Three bosons on a ring with a barrier

Three bosons (ħ = m = 1) move in the continuum on a ring of circumference 4, with −2 ≤ x ≤ 2, in the potential v(x) = 2χ[−0.5, 0.5], where χ is 1 on its interval and 0 elsewhere. They have the Gaussian repulsion w(r) = 0.5 exp(−r²) along the chord r = (4/π)|sin(πΔx/4)|. E is the lowest level without flux. What does a flux Φ of half a quantum do?

Bounds, including those on w and one-particle levels, are rounded outwards (lower ones down, upper ones up). Tabulated gaps come from the printed numbers.

The lowest one-particle levels are:
Φ | orbital | free wavenumber | energy to first order in v | certified at least
0 | 1 | 0 | 0 + 0.500 | 0.261
0 | 2, 3 | ±(1/2)π | 1.234 + 0.500 ± 0.318 | 1.382, 2.114
½ | 1, 2 | ±(1/4)π | 0.308 + 0.500 ± 0.450 | 0.347, 0.997
Dropping w gives E ≥ 3 × 0.261 = 0.783, and w ≥ w(4/π) ≥ 0.098 for each of three pairs raises that to 1.077.

A preliminary trial state gives E ≤ 1.64. Bazley's inequality w ≥ P[P(w + c)⁻¹P]⁻¹P − c holds for any projection P and shift c > 0. If P keeps the orbital products with energy under the cutoff 1.64 + 3c, all others stay at or above 1.64, and a finite matrix gives the bound. Projected singly, the pairs in the orbitals (1,1,1), even or odd under exchange, would trade means for harmonic means:
pair | number | ⟨w⟩ | 1/⟨1/(w + 0.3)⟩ − 0.3
(1,1) even | 3 | 0.294 | 0.259
First order is about 0.783 + 3 × 0.294 ≈ 1.665. The cutoff 2.54 keeps two states and gives 1.561. The best trial state's main configurations in the first eight orbitals have these uncertified weights.
orbitals | energy | in that matrix's lowest state | in the best trial state
(1,1,1) | 3 × 0.261 = 0.783 | 1.0000 | 0.9869
(1,1,3) | 2 × 0.261 + 2.114 = 2.636 | left out | 0.0070
(1,2,2) | 0.261 + 2 × 1.382 = 3.025 | left out | 0.0052
(1,3,3) | 0.261 + 2 × 2.114 = 4.489 | left out | 0.0008
all others | – | under 0.0005 | 0.0001

Rayleigh–Ritz gives upper bounds, and gaps are relative to w's effect, 0.852.
c | cutoff | states | lower | upper | gap | time
0.3 | 2.54 | 2 | 1.56 | 1.67 | 13% | 20 ms
1 | 4.64 | 7 | 1.6318 | 1.6352 | 0.40% | 20 ms
3 | 10.64 | 22 | 1.63433 | 1.63484 | 0.060% | 30 ms
7 | 22.64 | 67 | 1.634644 | 1.634694 | 0.0059% | 30 ms
15 | 46.64 | 201 | 1.634646 | 1.634692 | 0.0054% | 50 ms
30 | 91.64 | 516 | 1.634646 | 1.634692 | 0.0054% | 0.14 s
So 1.634646 ≤ E ≤ 1.634692. Even without w, the enclosures of the orbital energies would leave a gap of 3.8×10⁻⁵. The trial state has ⟨Σw⟩ ≈ 0.823 and largest natural occupations 2.987, 0.011, 0.002, under 0.001.

The same method encloses the other state.
state | bound without w | main orbitals and weight | lower | upper | minus E
lowest level at Φ = ½ | 1.041 | (1,1,1), 98% | 1.967553 | 1.967578 | [0.332861, 0.332932]
The flux raises the ground state by between 0.332861 and 0.332932.

Other repulsions give:
w | ground state at Φ = 0 | at Φ = ½ | shift
0.05 exp(−r²) | [0.87089, 0.87094] | [1.13894, 1.13898] | [0.26800, 0.26809]
0.125 exp(−r²) | [1.00146, 1.00151] | [1.28033, 1.28036] | [0.27882, 0.27890]
0.25 exp(−r²) | [1.21610, 1.21615] | [1.51307, 1.51310] | [0.29692, 0.29700]
0.75 exp(−r²) | [2.03982, 2.03988] | [2.40736, 2.40740] | [0.36748, 0.36758]